A screened interlayer exciton

For layers 0.25 apart with screening length r₀ = 10, the attraction is modelled as v = ∫₀^∞ e^(−t) dt/√(r² + 0.0625 + 100t²). In excitonic units the relative motion in the continuum plane has H = −½∇² + V, with V = −v. Enclose E, the lowest level with angular momentum m = 3.

Bounds are rounded outwards (lower ones down, upper ones up), and coefficients so as to lower each tangent and raise the parabola. Gaps and percentages come from the printed numbers.

On radial functions, with measure r dr, H = −½(d²/dr² + (1/r)d/dr) + 4.5/r² + V. Near 0, v ≈ 0.3829, and far out v ≈ 1/r − (3201/32)/r³. Since V ≥ −1/r, the Coulomb level with no nodes, n = 7/2, gives E ≥ −1²/(2·3.5²) = −2/49. V is convex in 1/r, so it lies above its tangent at r = 17, −0.00963 − 0.6924/r. Hence E ≥ −0.00963 − 0.6924²/(2·3.5²) ≥ −0.0292. V is concave in r², so it lies below the parabola −0.0601 + 0.00004043r² that touches at r = 21. Its frequency is ω = √0.00008086, so E ≤ −0.0601 + 4ω ≤ −0.0241.

The positive function ψ = r³ (r + 5.9)^(1.003) exp(−0.236r) has
  Hψ/ψ = V − 0.027848 + 0.231/r + 0.831708/(r + 5.9) − 0.0015045/(r + 5.9)².
Interval arithmetic shows that this exceeds −0.0284 everywhere, so by Barta's theorem E does too.
Some values, each from the unrounded v:
r | r·v | V | tangent | parabola | Hψ/ψ
0.6 | 0.175 | −0.291 | −1.16 | −0.0601 | 0.194
2 | 0.378 | −0.189 | −0.356 | −0.0599 | 0.00383
5 | 0.592 | −0.118 | −0.148 | −0.0591 | −0.0237
10 | 0.754 | −0.0754 | −0.0789 | −0.0561 | −0.0279
20 | 0.881 | −0.0441 | −0.0443 | −0.0439 | −0.0282
30 | 0.930 | −0.0310 | −0.0327 | −0.0237 | −0.0280
50 | 0.968 | −0.0194 | −0.0235 | 0.0410 | −0.0277
100 | 0.991 | −0.00991 | −0.0166 | 0.344 | −0.0276

Temple's E ≥ ⟨H⟩ − variance/(ρ − ⟨H⟩) needs a floor ρ under all but one level of m = 3. The tangent at r = 26, with n = 9/2, gives −0.00442 − 0.8004²/(2·4.5²) ≥ −0.02024. That is used as ρ. The trial φ = r³ (1 + 0.24r)exp(−0.24r) has Hφ = r³ (0.2304 − 0.006912r)exp(−0.24r) + Vφ, so ⟨H⟩ ≈ 0.019200 − 0.047345 = −0.028145, the first term being kinetic, with variance 8.07e-9. Subtracting 8.07e-9/0.00791 gives E ≥ −0.02815.

Lehmann's and Ritz's bounds from r³ (1 + αr)exp(−αr), with a geometric sequence of α chosen afresh in each row. The moments (uncertified) are Ritz's, and the variance is that of the mixture with the highest Temple bound. Gaps are relative to the binding at the best upper bound.
functions | first α | ratio | ⟨r⟩ | ⟨v⟩ | variance | lower | upper | gap/binding | seconds, given the α
1 | 0.24 | – | 20.1 | 0.0473 | 8.1e-9 | −0.0281466 | −0.0281454 | 4.3e-5 | 0.004
2 | 0.24 | 3 | 20.1 | 0.0474 | 2.9e-9 | −0.02814587 | −0.02814549 | 1.4e-5 | 0.005
3 | 0.24 | 1.5 | 20.1 | 0.0473 | 5.2e-10 | −0.028145726 | −0.028145677 | 1.7e-6 | 0.005
5 | 0.2 | 1.2 | 20.1 | 0.0472 | 4.2e-10 | −0.028145747 | −0.028145698 | 1.7e-6 | 0.007
8 | 0.2 | 1.2 | 20.1 | 0.0472 | 2.6e-12 | −0.02814570075 | −0.02814570042 | 1.2e-8 | 0.01

So −0.02814570075 ≤ E ≤ −0.02814570042. Half of the variance comes from r < 5.2 with one function, and from r < 2.0 with 8. Relative to the binding energy, the earlier lower bounds fall short of the best upper one by 45% (Coulomb), 3.7% (tangent) and 0.90% (Barta).

Varying r₀:
r₀ | tangent | parabola | lower | upper
3.5 | −0.03695 | −0.029 | −0.036078 | −0.036076
7 | −0.0323 | −0.0262 | −0.031237 | −0.031236
10 | −0.0292 | −0.0241 | −0.028146 | −0.028145
14 | −0.02602 | −0.02183 | −0.025039 | −0.025038
28 | −0.01941 | −0.01675 | −0.018652 | −0.018651